Replacing the long-range repulsion in an eight-dot piece of the square lattice by a short-range lower bound

The dots, with one orbital each, lie on a square grid:

 1   2
 3   4   5   6
     7   8

The nine nearest-neighbour bonds are 1–2, 3–4–5–6, 7–8, 1–3, 2–4, 4–7 and 5–8. The Hamiltonian is H = −t Σ hᵢⱼ + U Σ nᵢ↑nᵢ↓ + Σ Vᵢⱼnᵢnⱼ, where hᵢⱼ = Σσ (c†ᵢσ cⱼσ + h.c.) hops along a bond. Here t = 1 and U = 12, so energies are in units of t. The last sum has each pair of dots once. At r spacings apart, Vᵢⱼ is 4/r rounded to 0.01.

E₀ is the lowest energy of this finite extended Hubbard model with six electrons. How much of the repulsion can a short-range model keep, while staying below it as an operator?

Bounds are rounded outwards (lower ones down, upper ones up), and the uniform repulsion W is rounded down. Errors come from the printed numbers.

Up to one-body terms the repulsion is ½Σᵢⱼ Vᵢⱼnᵢnⱼ, with Vᵢᵢ = U. Its rows are:
dot 1: 12.00, 4.00, 4.00, 2.83, 1.79, 1.26, 1.79, 1.41
dot 2: 4.00, 12.00, 2.83, 4.00, 2.83, 1.79, 2.00, 1.79
dot 3: 4.00, 2.83, 12.00, 4.00, 2.00, 1.33, 2.83, 1.79
dot 4: 2.83, 4.00, 4.00, 12.00, 4.00, 2.00, 4.00, 2.83
dot 5: 1.79, 2.83, 2.00, 4.00, 12.00, 4.00, 2.83, 4.00
dot 6: 1.26, 1.79, 1.33, 2.00, 4.00, 12.00, 1.79, 2.83
dot 7: 1.79, 2.00, 2.83, 4.00, 2.83, 1.79, 12.00, 4.00
dot 8: 1.41, 1.79, 1.79, 2.83, 4.00, 2.83, 4.00, 12.00

Put xᵢ = nᵢ − ρᵢ, with ρ = (0.99, 0.95, 0.95, 0.19, 0.27, 0.97, 0.85, 0.83) rounded from the density of H's numerical ground state, so that Σxᵢ = 0; all eigenvalues below are on such neutral vectors. If V − W is positive semidefinite on them, dropping ½x·(V − W)x can only lower the energy. This is Onsager's argument, and it leaves the repulsion W and a one-body potential. The simpler model's ground state, tried in the full H, also gives an upper bound. A uniform on-site W can be as large as V's least eigenvalue, 6.481, whose charge pattern is (0.23, −0.28, −0.30, 0.65, −0.43, 0.17, −0.29, 0.25). With W = 6.48, the dropped term's mean in H's numerical ground state is spread over V's eigenvectors as follows.

eigenvalue v | ⟨x²⟩ along it | ½(v − 6.48)⟨x²⟩
6.481 | 0.2428 | 0.0001
7.131 | 0.2062 | 0.067
7.853 | 0.1557 | 0.107
8.738 | 0.1560 | 0.176
9.283 | 0.1187 | 0.166
11.136 | 0.1022 | 0.238
14.239 | 0.0278 | 0.108

A small semidefinite program then chooses, for each of two ranges, a W that is positive semidefinite on neutral vectors and makes that mean nearly least, and V − W ⪰ 0 is checked exactly after rounding. The table has each entry where some W isn't 0.

dot or pair | V | W on-site | W up to one bond
1 | 12.00 | 5.77 | 10.26
2 | 12.00 | 8.11 | 9.27
3 | 12.00 | 8.03 | 6.91
4 | 12.00 | 4.90 | 7.54
5 | 12.00 | 6.89 | 7.30
6 | 12.00 | 7.01 | 8.17
7 | 12.00 | 7.45 | 9.62
8 | 12.00 | 6.99 | 8.90
1–2 | 4.00 | 0 | 2.29
1–3 | 4.00 | 0 | 0.90
2–4 | 4.00 | 0 | 0.90
3–4 | 4.00 | 0 | −0.24
4–5 | 4.00 | 0 | 0.68
4–7 | 4.00 | 0 | 0.73
5–6 | 4.00 | 0 | 0.37
5–8 | 4.00 | 0 | 0.33
7–8 | 4.00 | 0 | 1.64

Each interacting model's energy is certified by Cholesky factorization in every spin sector, in about 0.7 s. The best determinant found, which breaks spin symmetry with |n↑ − n↓| up to 0.97, gives 33.182, which is 0.541 above the last row's upper bound. Errors are measured from that bound, as shares of this correlation energy.

W | largest eigenvalue of V − W | dropped term's mean in H's state | Σ⟨nᵢ↑nᵢ↓⟩ in the simpler model | E₀ ≥ | E₀ ≤ | lower bound's error
none (Hartree) | 14.24 | 4.133 | 2.04 | 16.721 | 59.047 | 2943%
uniform on-site | 7.76 | 0.862 | 0.28 | 30.650 | 34.393 | 368%
on-site | 7.40 | 0.702 | 0.24 | 31.103 | 34.561 | 284%
up to one bond | 5.21 | 0.222 | 0.22 | 32.257 | 34.118 | 71%
all of V | 0.00 | 0.000 | 0.13 | 32.640 | 32.641 | –

A lower bound loses the dropped mean plus whatever the simpler model gains by relaxing: in the row “uniform on-site”, 0.862 + 1.129 = 1.991. Cutting V off in the fluctuations x, while keeping the one-body potential, isn't safe. Taking U alone or U and the bonds' Vᵢⱼ as W leaves least eigenvalues of −5.52 and −4.37 in V − W, and gives energies of about 34.010 and 32.721, both above E₀.